Order of two Bloch levels at Γ in a tetragonal lattice with space group P4

A particle in the infinite continuum has H = −∇² + V, with

V = −1.5 C₁ + 2 C₂ − 0.5 C₃
C₁ = sin z
C₂ = cos x cos y cos z
C₃ = cos(2x − y) + cos(x + 2y)

The coordinates are the phases bᵢ·r of the cell's reciprocal basis, so ∇² = ∂x² + ∂y² + 1.5∂z², with energies in units of ħ²b₁²/2m. Reciprocal vectors G = (h, j, l) have integer entries, and |G|² = h² + j² + 1.5l².

At Bloch vector k = (0, 0, 0), sector A is even under (x, y, z) → (−y, x, z). Sector B is odd under (−y, x, z). Bound their lowest levels, E_A and E_B, and Δ = E_B − E_A.

Bounds are rounded outwards (lower ones down, upper ones up). Percentages, and bounds on Δ for this V, come from the printed numbers.

Term by term V ≥ −(1.5×1 + 2×1 + 0.5×2) = −4.5, and subdividing the cell proves V ≥ v = −3.51.

Sector A has symmetrized waves of kinetic energy 0, 1, 1.5, …, of which seven are needed.

function | kinetic energy t | mean square
f₁ = 1 | 0 | 1
f₂ = sin z | 1.5 | 1/2
f₃ = cos x cos y cos z | 3.5 | 1/8
f₄ = cos(2x − y) + cos(x + 2y) | 5 | 1
f₅ = cos 2z | 6 | 1/2
f₆ = cos(2x − y) sin z + cos(x + 2y) sin z | 6.5 | 1/2
f₇ = cos x cos y sin 2z | 8 | 1/8

C₁f₁ = f₂
C₂f₁ = f₃
C₃f₁ = f₄
Vf₁ = −1.5 f₂ + 2 f₃ − 0.5 f₄
C₁f₂ = (1/2) f₁ − (1/2) f₅
C₂f₂ = (1/2) f₇
C₃f₂ = f₆
Vf₂ = −0.75 f₁ + 0.75 f₅ − 0.5 f₆ + f₇

So f₁ has energy θ = 0, and squared couplings (after normalization) w₂ = 1.5²/2 = 1.125, w₃ = 2²/8 = 0.5 and w₄ = 0.5² = 0.25. Orthogonal to f₁ and f₂, H ≥ t + v ≥ 1 − 3.51 = −2.51. So E = −2.52 is a lower bound if the Schur complement of H − E on f₁ and f₂ is nonnegative. Each other function lowers that by at most the product of its couplings over t + v − E, which leaves [[a, b], [b, c]], with
a = 2.52 − 0.5/2.51 − 0.25/4.01 ≥ 2.258
c = 2.01 − 0.28125/5.01 − 0.125/5.51 − 0.125/7.01 ≥ 1.913
b = −0.75
As a > 0 and ac ≥ b², E_A ≥ −2.52. From above, f₁ + u f₂ has energy (−1.5 u + 0.75 u²)/(1 + 0.5 u²), and u = 0.73 gives E_A ≤ −0.54.

Sector B starts at t = 1, 2, 2.5, …, of which 17 are needed.

function | t | mean square
g₁ = cos x − cos y | 1 | 1
g₂ = sin x sin y | 2 | 1/4
g₃ = cos x cos z − cos y cos z | 2.5 | 1/2
g₄ = cos x sin z − cos y sin z | 2.5 | 1/2
g₅ = sin x sin y sin z | 3.5 | 1/8
g₆ = cos 2x − cos 2y | 4 | 1
g₇ = cos 2x sin z − cos 2y sin z | 5.5 | 1/2
g₈ = cos(2x + y) cos z − cos(x − 2y) cos z | 6.5 | 1/2
g₉ = cos(2x − y) cos z − cos(x + 2y) cos z | 6.5 | 1/2
g₁₀ = cos x cos 2z − cos y cos 2z | 7 | 1/2
g₁₁ = cos x sin 2z − cos y sin 2z | 7 | 1/2
g₁₂ = sin 2x sin 2y | 8 | 1/4
g₁₃ = sin 2x sin 2y sin z | 9.5 | 1/8
g₁₄ = cos(3x − y) − cos(x + 3y) | 10 | 1
g₁₅ = cos(2x + y) sin 2z − cos(x − 2y) sin 2z | 11 | 1/2
g₁₆ = cos(2x − y) sin 2z − cos(x + 2y) sin 2z | 11 | 1/2
g₁₇ = cos(3x − y) sin z − cos(x + 3y) sin z | 11.5 | 1/2

C₁g₁ = g₄
C₂g₁ = −(1/2) g₃ + (1/4) g₈ + (1/4) g₉
C₃g₁ = g₂ − (1/2) g₆ − g₁₂ + (1/2) g₁₄
Vg₁ = −0.5 g₂ − g₃ − 1.5 g₄ + 0.25 g₆ + 0.5 g₈ + 0.5 g₉ + 0.5 g₁₂ − 0.25 g₁₄
C₁g₄ = (1/2) g₁ − (1/2) g₁₀
C₂g₄ = −(1/4) g₁₁ + (1/8) g₁₅ + (1/8) g₁₆
C₃g₄ = g₅ − (1/2) g₇ − g₁₃ + (1/2) g₁₇
Vg₄ = −0.75 g₁ − 0.5 g₅ + 0.25 g₇ + 0.75 g₁₀ − 0.5 g₁₁ + 0.5 g₁₃ + 0.25 g₁₅ + 0.25 g₁₆ − 0.25 g₁₇

Here θ = 1, and w₂ = 0.5²/4 = 0.0625, w₃ = 1²/2 = 0.5, w₄ = 1.5²/2 = 1.125, w₆ = 0.25² = 0.0625, w₈ = 0.5²/2 = 0.125, w₉ = 0.5²/2 = 0.125, w₁₂ = 0.5²/4 = 0.0625 and w₁₄ = 0.25² = 0.0625. Keeping g₁ and g₄, with E = −1.56 below 2 − 3.51:
a = 2.56 − 0.0625/0.05 − 0.5/0.55 − 0.0625/2.05 − 0.25/4.55 − 0.0625/6.05 − 0.0625/8.05 ≥ 0.297
c = 2.03 − 0.03125/1.55 − 0.03125/3.55 − 0.40625/5.05 − 0.03125/7.55 − 0.0625/9.05 − 0.03125/9.55 ≥ 1.906
b = −0.75
As a > 0 and ac ≥ b², E_B ≥ −1.56. From above, g₁ + u g₄ has energy (1 − 1.5 u + 1.25 u²)/(1 + 0.5 u²), and u = 0.73 gives E_B ≤ 0.46.

So far −1.02 ≤ Δ ≤ 2.98, which leaves the order open. Now let P project on a sector's n functions of least kinetic energy, listed above or not. Ritz's upper bound ignores the rest. Schur's lower bound keeps the couplings to them, but lowers V to −3.51 among them. Aronszajn's lowers W = V + 3.51 ≥ 0 to WP(PWP)⁻¹PW, and also bounds the second level, which Temple's inequality needs.

sector | n | Ritz (upper) | Schur | Aronszajn | Temple | (upper − best lower)/splitting | time
A | 1 | 0.00 | −2.52 | −2.52 | no bound | 298% | 2 ms
A | 4 | −0.54 | −1.79 | −1.55 | no bound | 119% | 2 ms
A | 9 | −0.64 | −0.81 | −0.79 | −1.41 | 18% | 3 ms
A | 20 | −0.707 | −0.735 | −0.732 | −0.895 | 3.0% | 4 ms
A | 44 | −0.72307 | −0.72400 | −0.72398 | −0.73745 | 0.11% | 6 ms
A | 100 | −0.7238072 | −0.7238103 | −0.7238102 | −0.7238957 | 0.00035% | 19 ms
B | 1 | 1.00 | −1.72 | −1.53 | no bound | 299% | 5 ms
B | 4 | 0.25 | −0.54 | −0.28 | no bound | 63% | 4 ms
B | 9 | 0.21 | 0.03 | 0.05 | −0.30 | 19% | 5 ms
B | 20 | 0.140 | 0.115 | 0.116 | 0.009 | 2.8% | 6 ms
B | 47 | 0.12287 | 0.12241 | 0.12242 | 0.11794 | 0.053% | 11 ms
B | 104 | 0.1225119 | 0.1225026 | 0.1225027 | 0.1223421 | 0.0011% | 28 ms

Hence 0.8463099 ≤ Δ ≤ 0.8463221, and A is lower. Among all the levels at this k (uncertified), E_A is band 1 and E_B is band 3.

First-order perturbation theory gives Δ = 1. Second order gives 0 − 1.125/1.5 − 0.5/3.5 − 0.25/5 ≈ −0.943 for A, which is provably too low, by about 26% of |Δ|. For B it gives 1 − 0.0625/1 − 1.625/1.5 − 0.0625/3 − 0.25/5.5 − 0.0625/7 − 0.0625/9 ≈ −0.228, which is provably too low, by about 41% of |Δ|.

By Hellmann–Feynman, ⟨C⟩ is a level's slope in that term's amplitude. Every term has mean 0 in f₁ and g₁. The means in the converged states are uncertified, and the last column is proved.

term | mean in state A | in state B | Δ without the term
C₁ | 0.58 | 0.54 | [0.788, 0.789]
C₂ | −0.11 | −0.21 | [0.954, 0.955]
C₃ | 0.21 | 0.31 | [0.872, 0.873]